Branching on symmetry in a 2-RDM bound: the out-of-plane π and unpaired electrons of the radical [CH]=C=C=O with its C2–C3–O angle at 180°

The radical C₃HO (SMILES [CH]=C=C=O, with its heavy atoms numbered from the left), with its C2–C3–O angle set to 180°. It lies in the xy plane. Bond lengths in Å: C1–C2 1.25; C3–O 1.17. We keep 5 electrons in 5 localized ROHF/6-31G orbitals of the doublet, and freeze the other 22. Filled in the mean field: 1 = πz(C3–O), 2 = πz(C1–C2). Half filled: 3 = sp(C1) + p(C3). Empty: 4 = πz*(C3–O), 5 = πz*(C1–C2).

H = Σ h_pq E_pq + ½ Σ (pq|rs)(E_pq E_rs − δ_qr E_ps), where E_pq = a_p†a_q + b_p†b_q, and a and b annihilate up and down electrons. Our bounds are for this finite model, defined by these rounded integrals, with h_pq = h_qp, (pq|rs) = (qp|rs) = (rs|pq) and all others zero. All energies are in millihartree.
h11 = −1885, h22 = −1693, h33 = −1500, h44 = −1479, h55 = −1310, h12 = −80, h14 = 2, h15 = −14, h24 = −40, h25 = 78, h45 = 107
(11|11) = 610, (11|22) = 226, (11|33) = 250, (11|44) = 500, (11|55) = 198, (22|22) = 448, (22|33) = 345, (22|44) = 311, (22|55) = 450, (33|33) = 402, (33|44) = 289, (33|55) = 392, (44|44) = 546, (44|55) = 264, (55|55) = 516
(12|12) = 12, (13|13) = 4, (14|14) = 139, (15|15) = 11, (23|23) = 10, (24|24) = 45, (25|25) = 124, (34|34) = 6, (35|35) = 19, (45|45) = 15
(11|12) = 23, (11|14) = −117, (11|15) = 51, (11|24) = 61, (11|25) = −39, (11|45) = −23, (22|12) = −11, (22|14) = 55, (22|15) = −18, (22|24) = −49, (22|25) = −35, (22|45) = 35, (33|12) = −9, (33|14) = 24, (33|15) = −17, (33|24) = −15, (33|25) = 43, (33|45) = 3, (44|12) = 40, (44|14) = 17, (44|15) = 28, (44|24) = 66, (44|25) = −69, (55|12) = −25, (55|14) = 42, (55|15) = −32, (55|24) = −61, (55|25) = 34, (55|45) = 26
(12|14) = 18, (12|15) = 4, (12|24) = 20, (12|25) = −16, (12|45) = −1, (13|23) = −1, (13|34) = 1, (13|35) = −3, (14|15) = −23, (14|24) = 10, (14|25) = −14, (14|45) = 18, (15|24) = 8, (15|25) = −18, (15|45) = −2, (23|34) = 1, (23|35) = 10, (24|25) = 2, (24|45) = −16, (25|45) = −29, (34|35) = −2

We want a narrow window on the energy E of the lowest doublet. Does symmetry help more than further positivity conditions? The variational 2-RDM (two-electron reduced density matrix) lower bound, or bootstrap, is a semidefinite program. Its unknowns are the one- and two-body moments (expectation values), and it minimizes ⟨H⟩ under conditions that the true state meets. The moments that it finds, the minimizer, need not be those of any state. They can be taken real, and averaged over spin rotations and the changes of orbitals' signs that leave H unchanged. For an open shell, averaging over rotations makes the program smaller but the bound weaker. We start with the sum rules ⟨N⟩ = 5, ⟨E_pq N⟩ = 5⟨E_pq⟩ and ⟨S²⟩ = ¾, and with ⟨O†O⟩ ≥ 0 for every O that removes two electrons (the P condition), adds two (Q) or moves one (G). Our plan from the start is to branch on a symmetry. In the first step we compare that with some cheap conditions, and then we set a target for the gap. At each later step we try further conditions, going on to larger ones, up to a limit, if none gains much. We shortlist them by their results, and from that list keep the cheapest that meets the target, or else the cheapest that gains at least nine tenths as much as the best.

For orbital 1, say, α1 = a1†a1, β1 = b1†b1, α1′ = 1 − α1, n1 = E11, m1 = 2 − n1, q1 = n1 − 1, S1 is its spin, and s1 projects on single occupation. A configuration lists the number of electrons in each orbital. The upper bound comes from a trial state, here the lowest doublet eigenvector, at −5591.179. Its main configurations, with their weights rounded down, are 22100 92.8%, 20102 2.6%, 02120 2.0%, 21101 0.57%, 02111 0.41%, 12110 0.34%. Numbers are computed in floating point unless they are called proved. Proved bounds are rounded outwards. Unproved energies and gains can be off by 1 in their last digit, as we round them so that they add up. Working uses the printed numbers, an expectation value given without working uses the unrounded moments, and a 0 may be a small number rounded.

Step 1. P, Q and G give −5596.218, which leaves a gap of 5.039. We show a few of the moments, rounded, in units of 10⁻⁴. We mostly pick ones that differ a lot from the trial state's, or that a test below depends on.
moment | meaning | trial state | minimizer
q3 | excess electrons in orbital 3 | 0 | −100
s3 | orbital 3 singly occupied | 10000 | 9892
m2n4 | holes in πz(C1–C2) times electrons in πz*(C3–O) | 112 | 416
m2n5 | holes in πz(C1–C2) times electrons in πz*(C1–C2) | 1255 | 1432
q3n5 | excess electrons in orbital 3 times electrons in πz*(C1–C2) | 0 | −175
E42² | a pair from πz(C1–C2) to πz*(C3–O) | −551 | −1273
E52² | a pair from πz(C1–C2) to πz*(C1–C2) | −3213 | −3383
Against the trial state, the minimizer changes the terms of H that move no electrons by +8.03. Among the others, it saves most on moving a pair from πz(C1–C2) to πz*(C3–O) (−3.25), then a pair from πz(C1–C2) to πz*(C1–C2) (−2.11), then a pair from πz(C3–O) to πz*(C3–O) (−2.08).

To find the numbered tests, we scan thousands of simple inequalities at the minimizer, and pick a few that it breaks, favouring short ones with a large estimated gain. For contrast, we sometimes add one that it meets.

(1) X = α4 + α5 − α2′ takes integer values, so X(X − 1) ≥ 0.
⟨½X(X − 1)⟩ = ⟨α2′ − α2′α4 − α2′α5 + α4α5⟩ = 381 − 111 − 362 + 52 = −40, which is impossible. The trial state gives 13.

Erdahl's T1 condition is ⟨O†O + OO†⟩ ≥ 0 for any sum O of products of three annihilators. The three-body terms cancel. T2 is like T1, but for products of a creator followed by two annihilators. T2′ extends T2 by letting each of its two squares add its own single annihilators, on any of the same orbitals, to O. Braces limit O to some orbitals. Three sets in braces give the orbitals for each of O's three factors. Doublet or quartet limits O to that spin.
A condition's cost is its number of Lagrange multipliers: one for an equation or inequality, and r(r + 1)/2 for each spin block with r rows, which makes 1000 for P, Q and G. Its least eigenvalue is that of its matrix at the current minimizer, in the moments' units, with a row for each distinct product of operators. Its gain is the rise in the bound when we add it and solve again.
To search for good orbitals for a type of condition, we estimate the gains of many choices, solve with up to three of the most promising, and list the best. Other candidates may just take the orbitals of a numbered test. In all we solve with 8 conditions, and list 4.
condition | cost | least eigenvalue | gain
(1) for every choice of orbitals | 10 | – | 0.318
quartet T2 on {1,4,5} | 45 | −55 | 0.688
T2′ on {1,2}†{2}{5} | 58 | −21 | 0.060
T1 on {1,2,4,5} | 220 | −79 | 2.826

Now consider symmetry. Every term of H changes the number of electrons in {3} by an even amount, so an eigenstate can be taken to have a definite parity there, which is that of the number of singly occupied orbitals.
{3} is odd in the trial state, which requires −1 + s3 = 0. The minimizer has ⟨−1 + s3⟩ = −10000 + 9892 = −108, which shows that it mixes in the other parity.

We can ask that a few orbitals have a positive reduced density matrix, with only the electron numbers and spins that the other orbitals can complete. Its higher moments are new unknowns, shared with any other condition on those orbitals.
We can add the density matrix of such a set with both parities, or branch: solve once with only its even states and once with only its odd ones, and take the lower of the two bounds.
orbitals | both parities | even | odd | gain
{3} | −5596.218 | −5524.592 | −5595.500 | 0.718
As planned, we branch on {3}, which gains less than the best of the conditions above, even though we put a low cap on their cost. Adding all of T1 instead would gain 4.537 at a cost of 875. The even branch is already above the trial state, so only the odd one needs more work, and its gap is 4.321. We set a target of 0.5. From now on, a density matrix keeps only the states that can occur in that branch.

Step 2.
moment | meaning | trial state | minimizer
m2n4 | holes in πz(C1–C2) times electrons in πz*(C3–O) | 112 | 294
S1·S3 | spin correlation of πz(C3–O) and orbital 3 | −24 | −83
S3·S5 | spin correlation of orbital 3 and πz*(C1–C2) | 16 | 99
E21 | an electron from πz(C3–O) to πz(C1–C2) | 212 | 272
E42² | a pair from πz(C1–C2) to πz*(C3–O) | −551 | −1140

(2) This tests the amplitude for moving an electron from πz(C3–O) to πz(C1–C2) with the T1 operators u = a1a4a5 and v = a2a4a5, writing (u,v) for ⟨u†v + vu†⟩.
(u,u) = ⟨α1α4α5 + α1′α4′α5′⟩ = ⟨α1′ − α1′α4 − α1′α5 + α4α5⟩ = 356 − 285 − 112 + 50 = 9
(v,v) = ⟨α2α4α5 + α2′α4′α5′⟩ = ⟨α2′ − α2′α4 − α2′α5 + α4α5⟩ = 385 − 82 − 351 + 50 = 2
(u,v) = ⟨−a2†a1 + a2†a1α4 + a2†a1α5⟩ = −136 + 18 + 89 = −29
For O = u + v, (O,O) = 9 + 2 + 2(−29) = −47, which is impossible. The trial state gives 5.3.

(3) The spin of orbital 3 can couple to πz*(C1–C2) only while that holds one electron, and S3·S5 is −¾ in a singlet and ¼ in a triplet. So S3·S5 ≤ ¼ s5.
⟨¼ s5 − S3·S5⟩ = ¼(180) − 99 = −54, which is impossible. The trial state gives 23.5.

A density matrix has a row for each allowed state. Higher moments are chosen to make the least eigenvalue as large as possible, even where kept conditions share them.
We solve with 12 conditions, and list 6.
condition | cost | least eigenvalue | gain
(2) with any coefficients | 3 | −25 | 0.316
density matrix of {3,5} | 4 | −54 | 0.063
quartet T2 on {1,4,5} | 45 | −52 | 0.853
quartet T1 | 55 | −26 | 0.602
T2 on {1,2,4,5}†{5}{3,4} | 172 | −128 | 0.457
T1 on {1,2,4,5} | 220 | −58 | 3.336
We keep T1 on {1,2,4,5}, and the gap falls to 0.985.

Step 3.
moment | meaning | trial state | minimizer
S3·S4 | spin correlation of orbital 3 and πz*(C3–O) | 5 | −73
S3·S5 | spin correlation of orbital 3 and πz*(C1–C2) | 16 | 154
E54 | an electron from πz*(C3–O) to πz*(C1–C2) | −290 | −313
E52² | a pair from πz(C1–C2) to πz*(C1–C2) | −3213 | −3303
E34E53 | electrons from πz*(C3–O) to orbital 3 and from orbital 3 to πz*(C1–C2) | 174 | 378

(4) Let T = S1 + S3 + S4, the spin of πz(C3–O), orbital 3 and πz*(C3–O), and X = s3 − s1 − s4. If just 3 is singly occupied, X = 1 and a spin is left over, so T² ≥ ¾. Otherwise X ≤ 0. So T² ≥ ¾X.
⟨T² − ¾X⟩ = ⟨(3/2) s1 + (3/2) s4 + 2 S1·S3 + 2 S1·S4 + 2 S3·S4⟩ = (3/2)(131) + (3/2)(131) + 2(−87) + 2(−22) + 2(−73) = 29, so it holds. The trial state gives 273.

(5) This tests the spins and occupations of πz(C1–C2), orbital 3 and πz*(C1–C2) with the T2 operators u = a3†a2a5, v = b3†a2b5, w = a3†a2a4 and x = b3†a2b2.
(u,u) = ⟨α2α3′α5 + α2′α3α5′⟩ = ⟨α5 + α2′α3 − α2′α5 − α3α5⟩ = 0
(v,v) = ⟨α2β3′β5 + α2′β3β5′⟩ = ⟨β5 + α2′β3 − α2′β5 − β3β5⟩ = 3
(w,w) = ⟨α2α3′α4 + α2′α3α4′⟩ = ⟨α4 + α2′α3 − α2′α4 − α3α4⟩ = 308
(x,x) = ⟨α2β2β3′ + α2′β2′β3⟩ = ⟨1 − α2′ − β2′ − β3 + α2′β2′ + α2′β3 + β2′β3⟩ = 4943
(u,v) = ⟨a3†b5†b3a5⟩ = −103
(u,w) = ⟨a5†a4 − a5†a4α2′ − a5†a4α3⟩ = 23
(u,x) = ⟨a5†b3†b2a3⟩ = −340
(v,w) = ⟨a3†b5†b3a4⟩ = 74
(v,x) = ⟨b5†b2 − b5†b2α2′ − b5†b2β3⟩ = 25
(w,x) = ⟨a4†b3†b2a3⟩ = 145
For O = 10u + 10v − 3w + x, (O,O) = 100(0) + 100(3) + 9(308) + 4943 + 200(−103) − 60(23) + 20(−340) − 60(74) + 20(25) − 6(145) = −25575, which is impossible. The trial state gives 10157. Mixing in 25575/35732 ≈ 72% of the trial state would repair it, so alone it can close at most that much of the gap.

We solve with 12 conditions, and list 7.
condition | cost | least eigenvalue | gain
(4) alone | 1 | – | 0.000
(5) alone | 1 | – | 0.300
T1 on {2,3,5} | 37 | −122 | 0.205
quartet T2 on {1,4,5} | 45 | 0.91 | 0.000
quartet T1 | 55 | −34 | 0.046
T2 on {3}†{2,4}{1,2,5} | 81 | −148 | 0.389
quartet T2 on {1,2,3}†{1,2}{2,3,4,5} | 231 | −33 | 0.258
The last addition has cut the gain of quartet T2 on {1,4,5} from 0.853 to 0.000. We keep T2 on {3}†{2,4}{1,2,5}, and the gap falls to 0.596.

Step 4.
moment | meaning | trial state | minimizer
n5 | electrons in πz*(C1–C2) | 774 | 804
S3·S4 | spin correlation of orbital 3 and πz*(C3–O) | 5 | 12
S3·S5 | spin correlation of orbital 3 and πz*(C1–C2) | 16 | 24
E52 | an electron from πz(C1–C2) to πz*(C1–C2) | 517 | 520
E54 | an electron from πz*(C3–O) to πz*(C1–C2) | −290 | −310
Against the trial state, the minimizer changes the terms of H that move no electrons by +2.25. Among the others, it saves most on moving an electron from πz*(C3–O) to πz*(C1–C2) (−0.69), then an electron from πz(C1–C2) to πz*(C1–C2) (−0.55), then a pair from πz(C1–C2) to πz*(C1–C2) (−0.49).

(6) Let T = S1 + S2, the spin of πz(C3–O) and πz(C1–C2), and R = S − T. They must couple to spin ½, so T·S = ½(S² + T² − R²) is 0 if T² = 0, and otherwise has these ranges: T² = ¾, −¼ to ¾; T² = 2, −½ to 1. So T² + 3 T·S ≥ 0.
⟨T²⟩ = ⟨¾ s1 + ¾ s2 + 2 S1·S2⟩ = ¾(131) + ¾(128) + 2(−29) ≈ 136
⟨T·R⟩ = ⟨S1·S3 + S1·S4 + S1·S5 + S2·S3 + S2·S4 + S2·S5⟩ = −31 + (−21) + (−36) + (−49) + (−26) + (−7) = −170
With T·S = T² + T·R, ⟨T² + 3 T·S⟩ = ⟨4 T² + 3 T·R⟩ = 4(136) + 3(−170) = 34, so it holds. The trial state gives 64.

We solve with 8 conditions, and list 5.
condition | cost | least eigenvalue | gain
(5) alone | 1 | – | 0.000
T1 on {1,2,3} | 37 | 0 | 0.000
T2 on {3}†{1,2}{4,5} | 46 | −4.8 | 0.001
quartet T1 | 55 | 0 | 0.000
density matrix of {2,3,4,5} | 171 | −2.5 | 0.297
We keep the density matrix of {2,3,4,5}, and the gap falls to 0.299.

That meets the target. Without branching, the same additions and the density matrix of {3} with both parities would leave 0.710. For comparison, the odd branch would leave 0.331 with all of T1 at a cost of 875, or 0.032 with all of T2′ at a cost of 10455.

For the member of the multiplet with Sz = S, which S₊ annihilates, instead of the average over rotations, P, Q and G alone would cost 2795 and leave an energy gap of 2.613.

For the conditions that we kept, the Lagrange multipliers write H as a constant plus terms with nonnegative expectation values (a sum-of-squares certificate, too long to print). Rounding them and the trial state, checking in exact arithmetic and rounding the result outwards proves that the even branch is at least −5524.592, and that −5591.478 ≤ E ≤ −5591.178.
Evaluating the certificate in the trial state shows where the remaining gap is, rounded so as to add up: 0.011 in P, 0.020 in Q, 0.191 in G, 0.040 in T1 on {1,2,4,5}, 0.014 in T2 on {3}†{2,4}{1,2,5} and 0.023 in the density matrix of {2,3,4,5}. The other condition has under 0.001.